Free energy of a spin-1/2 Heisenberg cluster on a 2×5 patch of the triangular lattice

Quantum spins a, b, c, d, e, f, g, h, i, j of size 1/2 have H = ΣJ S·S′ = a·b + a·f + a·g + b·c + b·g + b·h + c·d + c·h + c·i + d·e + d·i + d·j + e·j + f·g + g·h + h·i + i·j. With ħ and Boltzmann's constant 1, bound F = −T ln Z at T = 1.

Bounds are rounded outwards (lower ones down, upper ones up), and the gaps between them come from the printed numbers.

There are 2¹⁰ = 1024 states. With X = S(S + 1) = 3/4, the means mₙ of Hⁿ over them are m₁ = 0, m₂ = ΣJ²XX′/3 = (17×(3/4)²)/3 = 51/16 and, with eight triangles, abg, afg, bch, bgh, cdi, chi, dej and dij, m₃ = (2/3)ΣΠ(JX) − ΣJ³XX′/6 = (2/3)(8×27/64) − (153/16)/6 = 21/32. Exact integer traces give the next ones as 6573/256, 3645/256, 1198431/4096, 2159367/8192.

Adding angular momenta, b·(a + c + g + h) ≥ −3/2, (a·f + a·g + f·g) ≥ −3/4, (c·d + c·i + d·i) ≥ −3/4, h·(c + g + i) ≥ −5/4, (d·e + d·j + e·j) ≥ −3/4 and i·j ≥ −3/4, so H ≥ −23/4. Parallel spins give the ceiling 17/4.

Z/1024 is the mean over the spectrum of φ(x) = exp(−x), whose derivatives alternate in sign. A Gauss, Radau or Lobatto rule replaces the spectrum by a few weighted nodes with the same first K moments. It fixes none, one or both of those two ends as nodes, and the others are the roots of an orthogonal polynomial. By Hermite's remainder it overestimates Z if it has a node at −23/4, and otherwise underestimates it.
K = 2: Radau gives (51/580) φ(−23/4) + (529/580) φ(51/92) ≈ 27.63 + 0.52, so F ≥ −10.270.
   Radau gives (17/20) φ(−3/4) + (3/20) φ(17/4) ≈ 1.7995 + 0.0021, so F ≤ −7.520.
K = 3: Lobatto gives (357/9340) φ(−23/4) + 0.8584 φ(−87/340) + (198/1915) φ(17/4) ≈ 12.01 + 1.11 + 0.001, so F ≥ −9.506.
   Gauss, from the roots of 272x² − 56x − 867, gives 0.5288 φ((7 − 2√3697)/68) + 0.4712 φ((7 + 2√3697)/68) ≈ 2.853 + 0.071, so F ≤ −8.004.
K = 4: Radau, from the roots of 16896x² − 18572x − 45489, gives 0.013497 φ(−23/4) + 0.6275 φ(−1.181) + 0.3590 φ(2.280) ≈ 4.241 + 2.044 + 0.037, so F ≥ −8.776.
   Radau, from the roots of 7616x² + 9588x − 15909, gives 0.3543 φ(−2.206) + 0.5942 φ(0.9470) + 0.05152 φ(17/4) ≈ 3.217 + 0.230 + 0.001, so F ≤ −8.169.
K = 5: Lobatto, from the roots of 180764x² + 85607x − 413922, gives 0.005880 φ(−23/4) + 0.44892 φ(−1.7684) + 0.5040 φ(1.295) + 0.04120 φ(17/4) ≈ 1.847 + 2.631 + 0.138 + 0.001, so F ≥ −8.462.
   Gauss, from the roots of 89248x³ − 39808x² − 710710x + 68319, gives 0.22272 φ(−2.6581) + 0.5996 φ(0.09572) + 0.1777 φ(3.008) ≈ 3.178 + 0.545 + 0.009, so F ≤ −8.248.
K = 6: Radau, from the roots of x³ − 1.4955x² − 6.8097x + 3.5911, gives 0.002641 φ(−23/4) + 0.30805 φ(−2.2468) + 0.5558 φ(0.4917) + 0.1335 φ(3.251) ≈ 0.830 + 2.913 + 0.340 + 0.005, so F ≥ −8.340.
   Radau, from the roots of x³ + 1.65577x² − 5.31729x − 3.62495, gives 0.138734 φ(−3.01925) + 0.5212 φ(−0.6088) + 0.3114 φ(1.972) + 0.02870 φ(17/4) ≈ 2.841 + 0.958 + 0.043 + 0.0004, so F ≤ −8.277.

Twenty traces took 0.7 s. Gaps are relative to −T ln 1024 − F, which is 1.36 at the last row's midpoint, and K = 11 is skipped.
K | F ≥ | F ≤ | gap
6 | −8.340 | −8.277 | 4.6%
7 | −8.302 | −8.286 | 1.2%
8 | −8.2933 | −8.2894 | 0.29%
9 | −8.29096 | −8.29016 | 0.059%
10 | −8.29050 | −8.29033 | 0.013%
12 | −8.2903825 | −8.2903773 | 0.00038%
13 | −8.29037940 | −8.29037857 | 6.1×10⁻⁵%
For the lower bound at K = 6, the bond-by-bond floor −51/4 gives −9.254, and the floor −4.66 from a certified diagonalization gives −8.315.

The susceptibility has χT = tr M²e^(−H/T)/Z, with M = ΣSᶻ. The same rules bound that trace, on the spectrum weighted by M², and it is divided by the opposite bound on Z. The mean of M² over all states is ΣX/3 = 5/2, that of M²H is (2/9)ΣJXX′ = 17/8, and higher powers of H give 309/32, 2699/128, 48517/512, 587677/2048. With K = 12:
T | F ≥ | F ≤ | χT ≥ | χT ≤
4 | −28.115 | −28.114 | 2.022 | 2.023
2 | −14.612 | −14.611 | 1.650 | 1.651
1 | −8.291 | −8.290 | 1.151 | 1.152
1/2 | −5.662 | −5.658 | 0.659 | 0.670
1/4 | −5.03 | −4.76 | 0.09 | 1.31